Delsarte–Yudin bounds for 37 particles on a circle with the Hertzian repulsion max(0, 1 − r/0.8)^(5/2)

N = 37 classical particles lie on the unit circle in ℝ², and r is the chord between two. The energy E sums max(0, 1 − r/0.8)^(5/2) over all 666 pairs, and E₀ is its minimum. Particles may coincide.

Bounds are rounded outwards (lower ones down, upper ones up). Gaps and the slack on the trial come from the printed bounds.

Write max(0, 1 − r/0.8)^(5/2) as f(t), with t = x·y = 1 − r²/2. For a pair at the angle θ put P_k(t) = cos kθ. By the addition theorem, each structure factor S_k = 1 + (2/37) Σ_pairs P_k(t) is a sum of squares. For h = Σ c_k P_k,
E = 684.5 c₀ − 18.5 h(1) + Σ_pairs (f − h) + 18.5 Σ_(k≥1) c_k S_k,
so E₀ ≥ 684.5 c₀ − 18.5 h(1) if h ≤ f and c₁, c₂, … ≥ 0. Numerically f = 0.0732 + 0.143 P₁ + 0.132 P₂ + 0.115 P₃ + 0.0961 P₄ + 0.0763 P₅ + 0.0582 P₆ + 0.0432 P₇ + 0.0318 P₈ + … No coefficient with 1 ≤ k ≤ 20 is below −10⁻⁵.

Linear programs find h, and interval arithmetic proves h ≤ f. The dual optimum (uncertified) gives a particle w partners at each contact point t, and its first negative S_k shows the least degree worth trying next. Up to degree 3 nothing beats h = 0 noticeably.
degree | t (w) with w ≥ 0.01 | f(t) | lower bound | next S_k ≤ −0.002 (k ≤ 37) | seconds
4 | −1 (7.4), −0.318 (14.7), 0.787 (14) | 0, 0, 0.015 | 3.7 | S₅ = −35 | 0.07
5 | −0.867 (12.3), −0.011 (12.2), 0.847 (11.5) | 0, 0, 0.053 | 11.2 | S₆ = −35 | 0.05
7 | −0.925 (9.2), −0.388 (9.2), 0.371 (9.1), 0.908 (8.5) | 0, 0, 0, 0.147 | 23.0 | S₈ = −35 | 0.06
9 | −0.951 (7.4), −0.591 (7.4), −0.007 (7.3), 0.576 (7.3), 0.938 (6.6) | 0, 0, 0, 0, 0.234 | 28.67 | S₁₀ = −34 | 0.1
12 | −1 (2.8), …, −0.126 (5.7), 0.346 (5.6), 0.738 (5.6), 0.96 (5) | 0, …, 0, 0, 0.003, 0.336 | 30.94 | S₁₃ = −34 | 0.2
37 | −0.996 (2), …, 0.81 (1.6), 0.882 (1.7), 0.944 (1.9), 0.986 (2) | 0, …, 0.025, 0.097, 0.258, 0.556 | 33.26645 | – | 0.2

The best of 300 descents has, numerically, the same distances around every particle, with t from −0.996 to 0.986. Its S_k start 0, 0, 0, 0, 0, 0, 0, 0. Its verified energy gives 33.26645 ≤ E₀ ≤ 33.27593. Random positions average 48.78, so the correlation energy (the amount that the upper bound saves) is 15.50. Relative to the correlation energy, the gap is 191% at degree 4, 142% at 5, 66% at 7, 30% at 9, 15% at 12 and 0.061% at 37.

A short certificate is exactly
h = 0.05739 + 0.1147 P₁ + 0.1058 P₂ + 0.0908 P₃ + 0.0726 P₄ + 0.054 P₅ + 0.0371 P₆ + 0.0233 P₇ + 0.0129 P₈ + 0.0055 P₉,
with h ≤ f proved on 38 subintervals. It has h(1) = 0.57409 against f(1) = 1, so E₀ ≥ 28.66. Its slack on the trial is 4.62. From unrounded values, the S_k supply under 0.1% of that. The table shares out the rest, assigning the trial's pairs to the nearest local minimum of f − h.
t | P₁, P₂, P₃, P₄, P₅, P₆, P₇, P₈, P₉ | f | h | pairs | share of slack
−0.951 | −0.951, 0.809, −0.587, 0.308, 0.001, −0.31, 0.589, −0.81, 0.952 | 0 | −0.00001 | 148 | 4.5%
−0.59 | −0.59, −0.304, 0.948, −0.815, 0.014, 0.799, −0.957, 0.33, 0.568 | 0 | −0.00003 | 111 | 2.8%
−0.006 | −0.006, −1, 0.018, 1, −0.03, −0.999, 0.042, 0.999, −0.054 | 0 | −0.00001 | 148 | 7.6%
0.578 | 0.578, −0.332, −0.962, −0.78, 0.06, 0.849, 0.922, 0.216, −0.672 | 0 | −0.00002 | 111 | 6.4%
0.938 | 0.938, 0.76, 0.487, 0.154, −0.198, −0.525, −0.788, −0.952, −0.999 | 0.23450 | 0.23448 | 148 | 78.7%

The same h gives E₀ ≥ 0.028695N² − 0.287045N for every N.
N | lower | upper
35 | 25.10 | 29.00
36 | 26.85 | 31.10
37 | 28.66 | 33.27593
38 | 30.52 | 35.53
39 | 32.45 | 37.84